Quantum bond vibrations in an acyclic C₁₃H₁₅⁺ skeleton

In a Su–Schrieffer–Heeger model without Coulomb terms, 12 π electrons in all, each of spin ½, move on 13 carbon atoms, bonded along 1–2–3–4–5–6–7–8–9, 2–13, 4–11–12, 7–10. The one-electron matrix h has −t on each of the 12 bonds, and each t is the coordinate of its own untruncated oscillator, with the potential (t − 1)²/κ and the quantum ω. In units of an unstrained bond's hopping, κ = 0.5 and ω = 0.05. Enclose the ground energy E, counted from the free oscillators' zero-point energy.

Bounds are rounded outwards (lower ones down, upper ones up), and both terms of a bond's energy are rounded so as to lower it. The tables' gaps come from the printed numbers.

At t = 1, det(x + h) = x(x − 1)(x + 1)(x³ − 3x − 1)(x³ − 3x + 1)(x⁴ − 5x² + 2). The occupied Hückel levels are −2.136, −1.879, −1.532, −1.000, −0.662, −0.347, which before rounding give −15.113. A Lewis structure that doubles 2–13, 3–4, 5–6, 7–10, 8–9, 11–12, at t = 1.5, gives E ≤ −6·2.5 = −15.

At any geometry the electrons' energy is at least −tr|X| − μ, with X = h − μ, and tr|X| ≤ tr(A + XA⁻¹X)/2 for every matrix A > 0. That is quadratic in the t's, so H lies above a set of softened harmonic oscillators. For μ = 0 and a diagonal A, each atom adds −A/2. A bond gains −ct², with c the mean of 1/A on its two atoms, and its ground energy is −c/(1 − κc) + (ω/2)(√(1 − κc) − 1).
A = 1.9, as in McClelland's bound, gives E ≥ −13·0.95 − 12(0.7143 + 0.0036) = −20.9648. Better, take A = 1.4 on the five atoms with one bond, 1.9 on the five atoms with two bonds and 2.3 on the three atoms with three bonds:
two bonds of type 1–2: c = 165/266, 1 − κc = 367/532, energy −0.8992 − 0.0043
three bonds of type 1–3: c = 185/322, 1 − κc = 459/644, energy −0.8062 − 0.0039
one bond of type 2–2: c = 10/19, 1 − κc = 14/19, energy −0.7143 − 0.0036
six bonds of type 2–3: c = 210/437, 1 − κc = 332/437, energy −0.6326 − 0.0033
So E ≥ −(5·1.4 + 5·1.9 + 3·2.3)/2 − 2·0.9035 − 3·0.8101 − 1·0.7179 − 6·0.6359 = −20.4706.

From above, relaxing the bonds to t = 1 + κp, with p the bond order, moves the levels to −2.75, −2.43, −1.99, −1.45, −1.01, −0.58, at an elastic cost of 2.677. From the unrounded levels, that determinant gives E ≤ −17.746, and mixing in states with one phonon and one electron–hole pair gives E ≤ −17.760 (20 ms). The unrounded levels' HOMO–LUMO gap goes from 0.347 to 0.585. The tables give upper minus lower bound relative to the upper bound's gain over Hückel, here 2.647. The choice A = |X|, with μ at the Fermi level, makes the inequality exact at one geometry. At the relaxed one its diagonal is 1.01, 2.18, 1.54, 2.02, 1.69, 1.66, 2.08, 1.78, 1.37, 1.21, 1.79, 1.36, 1.01. The first two rows are worked above, and each later bound is a separate certificate with a full matrix A.
A | E ≥ | gap
a number | −20.9648 | 121%
by number of bonds | −20.4706 | 102%
|X| with every t ≈ 1.31 | no bound: the oscillators are unstable | undefined
|X| at the relaxed geometry | −17.838 | 2.9%
optimized (30 ms) | −17.834 | 2.8%

At the relaxed geometry the comparison potential touches the true one and is convex, so for classical nuclei that geometry is the global minimum (to 10⁻⁶ in energy). The optimized A leaves frequencies of 0.33, 0.60, 0.62, 0.67, 0.70, 0.73, 0.75, 0.81, 0.83, 0.86, 0.87, 0.88 times ω. Against the determinant it loses 0.088, 2.9% of that in the potential's minimum and 97.1% in zero-point energy, while the phonon admixture gains 0.014. Uncertified:
bonds | Hückel p | relaxed t | mean t in the lower bound
1–2, 2–13 | 0.64 | 1.33 | 1.32
2–3 | 0.43 | 1.19 | 1.19
3–4 | 0.72 | 1.39 | 1.38
4–5 | 0.46 | 1.20 | 1.21
4–11 | 0.42 | 1.18 | 1.19
5–6 | 0.80 | 1.42 | 1.42
6–7 | 0.44 | 1.19 | 1.20
7–8 | 0.40 | 1.17 | 1.18
7–10 | 0.80 | 1.43 | 1.42
8–9 | 0.91 | 1.47 | 1.47
11–12 | 0.90 | 1.46 | 1.46

one change | range of relaxed t | E ≥, relaxed A | E ≥, optimized A | E ≤ | gap
ω = 0.03 | as above | −17.802 | −17.800 | −17.755 | 1.7%
ω = 0.3 | as above | −18.290 | −18.218 | −17.822 | 15%
ω = 0.5 | as above | −18.652 | −18.498 | −17.863 | 23%
ω = 1 | as above | −19.557 | −19.136 | −17.945 | 42%
κ = 0.1 | 1.04 to 1.09 | −15.654 | −15.653 | −15.636 | 3.3%
κ = 0.2 | 1.08 to 1.18 | −16.195 | −16.195 | −16.162 | 3.1%
κ = 0.3 | 1.11 to 1.28 | −16.740 | −16.739 | −16.692 | 3.0%
κ = 1.2 | 1.35 to 2.15 | unstable | −21.762 | −21.591 | 2.6%
κ = 1.5 | 1.40 to 2.44 | unstable | −23.496 | −23.268 | 2.8%